Exact dimer ground states of a spin-(3/2, 3/2, ½, ½) chain with two dimers per cell

Each cell n ∈ ℤ has spins aₙ, bₙ, cₙ and dₙ of lengths 3/2, 3/2, ½ and ½ (ħ = 1), in that order. With Tₙ = aₙ + bₙ and Uₙ = cₙ + dₙ,

H = D + λV, D = Σₙ [0.5 Tₙ² + 0.5 Uₙ²], V = Σₙ [bₙ·Tₙ₊₁ + 2 cₙ·Tₙ₊₁ + bₙ·Uₙ + aₙ₊₁·Uₙ].

Singlets on these dimers have energy 0. Bracket the range −λ₋ ≤ λ ≤ λ₊ in which no state is lower.

Bounds are rounded outwards (lower ones down, upper ones up), but values after ≈ are rounded to the nearest. Percentages come from the printed bounds.

If C is a spin, or a sum of spins, outside a dimer of total spin T, and has length at most ℓ, then −r T²/2 ≤ C·T ≤ ℓ T²/2, with r = 1 for ℓ = ½ and ℓ + 1 otherwise, the triplet being the worst case. H ≥ 0 as long as each dimer's term in D pays for its terms in λV.

For λ > 0, the terms of V, grouped by dimer, obey (bₙ₋₁ + cₙ₋₁)·Tₙ + cₙ₋₁·Tₙ ≥ −(3 + 1) Tₙ²/2 and (bₙ + aₙ₊₁)·Uₙ ≥ −4 Uₙ²/2, so λ₊ ≥ 1/4. H is also the sum of the translates of

0.5 T₂² + 0.5 U₁² + λ[b₁·T₂ + 2 c₁·T₂ + b₁·U₁ + a₂·U₁],

which on b₁…b₂ first turns negative at |λ| = 0.2634 for total spin ½, 0.3728 for 3/2, 0.8291 for 5/2 and 1.4981 for 7/2 (and no sooner for any other), so λ₊ ≥ 0.263.

Any state with ⟨λV⟩ < 0 wins once |λ| > ⟨D⟩/|⟨V⟩|. Trial states that gained little or nothing are left out. As a product state that repeats every two cells, couple c₁ + b₂ (spin 2) with a₂ to total spin ½, pointing down, so that ⟨c₁·a₂⟩ = −9/8, ⟨a₂·b₂⟩ = −27/8, ⟨cᶻ₁⟩ = −1/4, ⟨bᶻ₂⟩ = −3/4 and ⟨aᶻ₂⟩ = 1/2; likewise c₂ + b₃ with a₃, pointing up; point d₂ up and d₁ down. Per cell this has ⟨D⟩ = 5/4 and ⟨V⟩ = −23/8, so λ₊ ≤ 10/23 ≈ 0.4348. The best state of a finite run, with singlets elsewhere, gives λ₊ ≤ 0.3848 on a₁…b₂ (total spin 1) and 0.3663 on c₁…b₃ (1). Matrix-product states of bond dimension χ give λ₊ ≤ 1.5455/4.4950 ≤ 0.3439 (χ = 4), 1.2596/3.8942 ≤ 0.3235 (χ = 8) and 1.1427/3.5929 ≤ 0.3181 (χ = 16). Sharing each term among its copies in a cluster, equally or optimally, gives these lower bounds on λ₊:

best cluster tried of each length | equal shares | optimized | short of 0.3181 by | time
b₁…b₂ | 0.263 | 0.263 | 17% | 0.02 s
a₁…b₂ | 0.254 | 0.280 | 12% | 0.06 s
a₁…c₂ | 0.254 | 0.280 | 12% | 0.1 s
c₁…b₃ | 0.270 | 0.294 | 7.6% | 0.7 s
c₁…c₃ | 0.270 | 0.294 | 7.6% | 3 s

So 0.294 ≤ λ₊ ≤ 0.3181. The lower bound comes from the row c₁…b₃, and the upper from the state with χ = 16, by separate certificates that are not printed.

For λ < 0, the terms of −V, grouped by dimer, obey −(bₙ₋₁ + cₙ₋₁)·Tₙ − cₙ₋₁·Tₙ ≥ −(2 + 1/2) Tₙ²/2 and −(bₙ + aₙ₊₁)·Uₙ ≥ −3 Uₙ²/2, so λ₋ ≥ 1/3. H is also the sum of the translates of

0.5 T₂² + 0.5 U₁² + λ[b₁·T₂ + 2 c₁·T₂ + b₁·U₁ + a₂·U₁],

which on b₁…b₂ first turns negative at |λ| = 0.4102 for total spin 5/2, 0.4189 for 7/2, 0.5252 for 9/2 and 0.6667 for 11/2 (and no sooner for any other), so λ₋ ≥ 0.41.

As a product state that repeats every cell, point a₁, b₁, c₁, d₁ up. Per cell this has ⟨D⟩ = 7 and ⟨V⟩ = 21/2, so λ₋ ≤ 2/3. Finite runs give λ₋ ≤ 0.5302 on a₁…b₂ (total spin 2) and 0.5094 on c₁…b₃ (2). Matrix-product states give λ₋ ≤ 2.6713/5.4779 ≤ 0.4877 (χ = 4), 1.8333/4.0010 ≤ 0.4583 (χ = 8), 1.3178/2.9316 ≤ 0.4496 (χ = 16) and 1.3091/2.9206 ≤ 0.4483 (χ = 32). Clusters give these lower bounds on λ₋:

best cluster tried of each length | equal shares | optimized | short of 0.4483 by | time
b₁…b₂ | 0.410 | 0.410 | 8.5% | 0.04 s
a₁…b₂ | 0.341 | 0.410 | 8.5% | 0.08 s
b₁…d₂ | 0.3339 | 0.412 | 8.1% | 0.09 s
c₁…b₃ | 0.331 | 0.417 | 7.0% | 0.6 s
c₁…c₃ | 0.331 | 0.417 | 7.0% | 3 s

So 0.417 ≤ λ₋ ≤ 0.4483. The lower bound comes from the row c₁…b₃, and the upper from the state with χ = 32, by separate certificates that are not printed.